Casimir inequalities for the spin-(1, 3/2) Heisenberg cross-coupled ladder

Each cell n ∈ ℤ has spins aₙ and bₙ of lengths 1 and 3/2 (ħ = 1), and

H = Σₙ [2 (aₙ·aₙ₊₁ + bₙ·bₙ₊₁) + 3 (aₙ·bₙ + aₙ·bₙ₊₁ + bₙ·aₙ₊₁)].

Bound the ground-state energy per cell, e, in exact rationals by adding angular momenta.

Bounds and percentage ranges are rounded outwards (lower ends down, upper ends up), but a fraction's decimal after ≈ is rounded to the nearest. The gap and percentages come from the printed bounds.

Averaged over n, let x = ⟨aₙ·aₙ₊₁⟩, y = ⟨bₙ·bₙ₊₁⟩, z = ⟨aₙ·bₙ⟩ and u = ⟨aₙ·bₙ₊₁ + bₙ·aₙ₊₁⟩/2, so that e = 2x + 2y + 3z + 6u. A block here is two groups of spins, with one coupling inside each and one between them. The pairs in a group of total length A add up to [A(A + 1) − Σs(s + 1)]/2, and groups of lengths A ≥ B have a scalar product in [−B(A + 1), AB]. A block's lowest level, averaged over its images under the lattice's symmetries, is a linear inequality on the means, and a linear program combines these.

Single bonds give x ≥ −2, y ≥ −15/4, z ≥ −5/2 and u ≥ −5/2, so e ≥ −4 − 15/2 − 15/2 − 15 = −34.

Blocks of three spins:
- With a₁ + b₁ of length ½, 3/2 or 5/2, 5 a₂·(a₁ + b₁) + 2 a₁·b₁ is at least −5 − 5 = −10, −25/2 − 2 = −29/2 or −35/2 + 3 = −29/2, so 5x + 2z + 5u ≥ −29/2 (the last optimum had −55/2).
- With b₁ + b₂ of length 0, 1, 2 or 3, 2 a₂·(b₁ + b₂) + b₁·b₂ is at least 0 − 15/4 = −15/4, −4 − 11/4 = −27/4, −6 − 3/4 = −27/4 or −8 + 9/4 = −23/4, so y + 2z + 2u ≥ −27/4 (was −55/4).
- With b₁ + a₂ of length ½, 3/2 or 5/2, 3 b₂·(b₁ + a₂) + 5 b₁·a₂ is at least −15/4 − 25/2 = −65/4, −45/4 − 5 = −65/4 or −63/4 + 15/2 = −33/4, so 3y + 3z + 5u ≥ −65/4 (was −125/4).
- a₂·(b₁ + b₃) ≥ −1×(3 + 1), so u ≥ −2 (was −5/2).
Then e = (2/5)(5x + 2z + 5u) + (1/5)(y + 2z + 2u) + (3/5)(3y + 3z + 5u) + (3/5)u ≥ −29/5 − 27/20 − 39/4 − 6/5 = −181/10 = −18.1. An optimal point is x = −19/30, y = −17/12, z = −2/3, u = −2.

Blocks of four spins:
- With b₁ + a₂ + b₂ of length 0, 1, 2, 3 or 4, 2 a₁·(b₁ + a₂ + b₂) + b₁·a₂ + b₁·b₂ + a₂·b₂ is at least −19/4, −31/4, −31/4, −27/4 or −19/4, so 2x + y + 3z + 3u ≥ −31/4 (was −641/60).
- a₂·(b₁ + a₃ + b₃) ≥ −1×(4 + 1), so x + 2u ≥ −5.
- With a₂ + b₂ of length ½, 3/2 or 5/2, 5 (b₁ + b₃)·(a₂ + b₂) + 8 a₂·b₂ is at least −10 − 20 = −30, −30 − 8 = −38 or −50 + 12 = −38, so 5y + 4z + 5u ≥ −19 (was −79/4).
Then e = (7/11)(2x + y + 3z + 3u) + (8/11)(x + 2u) + (3/11)(5y + 4z + 5u) + (14/11)u ≥ −217/44 − 40/11 − 57/11 − 28/11 = −717/44 ≈ −16.2955. An optimal point is x = −1, y = −28/11, z = 41/44, u = −2.

Blocks of five spins:
- With a₂ + b₂ of length ½, 3/2 or 5/2, 5 (a₂ + b₂)·(a₁ + b₁ + a₃) + 9 a₂·b₂ is at least −45/4 − 45/2 = −135/4, −135/4 − 9 = −171/4 or −225/4 + 27/2 = −171/4, so 10x + 5y + 9z + 15u ≥ −171/4 (was −1951/44).
- With a₂ + b₂ of length ½, 3/2 or 5/2, (a₂ + b₂)·(b₁ + a₃ + b₃) + 2 a₂·b₂ is at least −5/2 − 5 = −15/2, −15/2 − 2 = −19/2 or −25/2 + 3 = −19/2, so x + 2y + 2z + 3u ≥ −19/2 (was −225/22).
Then e = (7/18)(2x + y + 3z + 3u) + (1/18)(10x + 5y + 9z + 15u) + (2/3)(x + 2y + 2z + 3u) + 2u ≥ −217/72 − 19/8 − 19/3 − 4 = −283/18 ≈ −15.7222. An optimal point is x = −8/9, y = −71/36, z = 2/3, u = −2.

Blocks of up to six spins:
- Of the 12 choices of length for a₁ + a₂ and b₁ + b₂, 2 (a₁ + a₂)·(b₁ + b₂) + a₁·a₂ + 3 b₁·b₂ is least at (0, 0), (1, 1), (2, 1) and (2, 2), the first giving 0 − 2 − 45/4 = −53/4, so x + 3y + 4z + 4u ≥ −53/4.
- With a₂ + b₂ of length ½, 3/2 or 5/2, 5 (a₂ + b₂)·(a₁ + b₁ + a₃ + b₃) + 12 a₂·b₂ is at least −15 − 30 = −45, −45 − 12 = −57 or −75 + 18 = −57, so 5x + 5y + 6z + 10u ≥ −57/2 (was −1091/36).
Then e = (3/10)(2x + y + 3z + 3u) + (3/20)(x + 3y + 4z + 4u) + (1/4)(5x + 5y + 6z + 10u) + 2u ≥ −93/40 − 159/80 − 57/8 − 4 = −247/16 = −15.4375. An optimal point is x = 1/16, y = −27/16, z = −1/16, u = −2.

Bring in the uncoupled p = ⟨aₙ·bₙ₊₂ + bₙ·aₙ₊₂⟩/2 and q = ⟨bₙ·bₙ₊₂⟩, which must cancel in the end:
- With b₁ + b₂ + a₃ + b₃ of length ½, 3/2, 5/2, 7/2, 9/2 or 11/2, 5 a₂·(b₁ + b₂ + a₃ + b₃) + 2 (b₁·b₂ + b₁·a₃ + b₁·b₃ + b₂·a₃ + b₂·b₃ + a₃·b₃) is at least −35/2, −22, −22, −20, −16 or −10, so 5x + 4y + 7z + 12u + 2p + 2q ≥ −22.
- Of the 15 choices of length for b₁ + a₃ + b₃ and a₂ + b₂, 8 (a₂ + b₂)·(b₁ + a₃ + b₃) + 3 (b₁·a₃ + b₁·b₃ + a₃·b₃) + 16 a₂·b₂ is least at (3, 3/2), (4, 3/2) and (4, 5/2), the first giving −48 + 15/4 − 16 = −241/4, so 8x + 16y + 19z + 24u + 3p + 3q ≥ −241/4.
- With a₃ + b₃ of length ½, 3/2 or 5/2, −5 b₁·(a₃ + b₃) + 3 a₃·b₃ is at least −15/4 − 15/2 = −45/4, −45/4 − 3 = −57/4 or −75/4 + 9/2 = −57/4, so 3z − 5p − 5q ≥ −57/4.
Then e = (1/5)(5x + 5y + 6z + 10u) + (1/6)(5x + 4y + 7z + 12u + 2p + 2q) + (1/48)(8x + 16y + 19z + 24u + 3p + 3q) + (19/240)(3z − 5p − 5q) + (3/2)u ≥ −57/10 − 11/3 − 241/192 − 361/320 − 3 = −59/4 = −14.75. An optimal point is x = −7/12, y = −29/12, z = 13/12, u = −2, p = 5/4, q = 9/4.

Bring in the uncoupled r = ⟨aₙ·aₙ₊₂⟩, which must cancel in the end:
- Of the 18 choices of length for a₁ + b₁ + a₃ + b₃ and a₂ + b₂, 3 (a₂ + b₂)·(a₁ + b₁ + a₃ + b₃) + a₁·b₁ + a₁·a₃ + a₁·b₃ + b₁·a₃ + b₁·b₃ + a₃·b₃ + 7 a₂·b₂ is least at (1, ½), (4, 3/2) and (5, 5/2), the first giving −3 − 19/4 − 35/2 = −101/4, so 6x + 6y + 9z + 12u + 2p + q + r ≥ −101/4.
- With a₁ + b₁ and a₃ + b₃ of lengths (½, ½), (½, 3/2), (½, 5/2), (3/2, ½), (3/2, 3/2), (3/2, 5/2), (5/2, ½), (5/2, 3/2) or (5/2, 5/2), −2 (a₁ + b₁)·(a₃ + b₃) + a₁·b₁ + 2 a₃·b₃ is at least −8, −6, −2, −15/2, −15/2, −11/2, −6, −8 or −8, so 3z − 4p − 2q − 2r ≥ −8.
Then e = (2/11)(5x + 5y + 6z + 10u) + (2/11)(6x + 6y + 9z + 12u + 2p + q + r) + (1/11)(3z − 4p − 2q − 2r) + 2u ≥ −57/11 − 101/22 − 8/11 − 4 = −29/2 = −14.5. An optimal point is x = −1, y = −5/2, z = 3/2, u = −2, p = 3/2, q = 9/4, r = 1.

All two-group blocks of up to six among seven consecutive spins (ordered a₁, b₁, a₂, …), with 10 unknowns, stay at −29/2. The uncoupled p, q and r were picked with hindsight, by trying subsets of the means in this program's certificate.

From above, take products of blocks in which two groups at full length are coupled to their least total spin. The projection theorem gives the moments, and a bond between blocks has their product. Periods of 1, 2, 3 and 4 cells were searched.
- Single spins, repeated every two cells: point a₁, b₁ up and a₂, b₂ down. Then x = −1, y = −9/4, z = 3/2 and u = −3/2, so e ≤ −11.
- Pairs: nothing lower was found.
- Up to four spins, repeated every four cells: couple a₁ + b₁ + b₃ (spin 4) with a₂ to total spin 3, pointing up, so that, for example, ⟨a₁·a₂⟩ = −5/4, ⟨b₁·a₂⟩ = −15/8, ⟨aᶻ₁⟩ = 15/16, ⟨bᶻ₁⟩ = 45/32 and ⟨aᶻ₂⟩ = −3/4; couple b₂ + a₄ + b₄ (spin 4) with a₃ to total spin 3, pointing down, so that, for example, ⟨a₃·a₄⟩ = −5/4, ⟨b₂·a₃⟩ = −15/8, ⟨aᶻ₄⟩ = −15/16, ⟨bᶻ₂⟩ = −45/32 and ⟨aᶻ₃⟩ = 3/4. Then x = (−2×5/4 − 9/16 − 225/256)/4 = −1009/1024, y = −2025/1024, z = (2×3/2 + 2×135/128)/4 = 327/256 and u = (−4×15/8 − 4×675/512)/8 = −1635/1024, so e ≤ −5977/512 ≈ −11.6738.

Numerically, locally translation-invariant density matrices on 7 spins certify e ≥ −14.281 (2 s for the best cluster tried), and a matrix-product state of bond dimension 32 certifies e ≤ −13.511 (1 s). The gap between the rational bounds −29/2 and −5977/512 is 2.83, about 21% of |e| ≈ 13.511. By the numerical bounds, the rational lower bound's own error is 7 to 35% of that gap.

The matrix-product state has x = −0.931, y = −2.337, z = 1.399, u = −1.862, p = 1.268, q = 1.995 and r = 0.868 (uncertified). Its excess over −29/2, which includes its own error, is the sum of each inequality's slack times its multiplier:

inequality | slack | multiplier | product
5x + 5y + 6z + 10u ≥ −57/2 | 1.934 | 2/11 | 0.352
6x + 6y + 9z + 12u + 2p + q + r ≥ −101/4 | 1.288 | 2/11 | 0.234
3z − 4p − 2q − 2r ≥ −8 | 1.399 | 1/11 | 0.127
u ≥ −2 | 0.138 | 2 | 0.276

These products, from the rounded means, add up to 0.989.

With coupling J on the z and u bonds, e = 2x + 2y + Jz + 2Ju. Keep to coupled pairs. Other blocks then matter too, and give x ≥ −3/2, y ≥ −3, 2y + u ≥ −15/2, x + u ≥ −3, y + u ≥ −9/2, x ≤ 1 and z + 2u ≥ −11/2.

J | optimal x, y, z, u | e ≥
0 to 2 | −3/2, −3, 3/2, −3/2 | −9 − (3/2)J
2 to 12/5 | −1, −5/2, 3/2, −2 | −7 − (5/2)J
12/5 to 4 | 1/16, −27/16, −1/16, −2 | −13/4 − (65/16)J
4 to 6 | 1, −3/4, −1, −2 | 1/2 − 5J
6 to 8 | 1, 3/4, −3/2, −2 | 7/2 − (11/2)J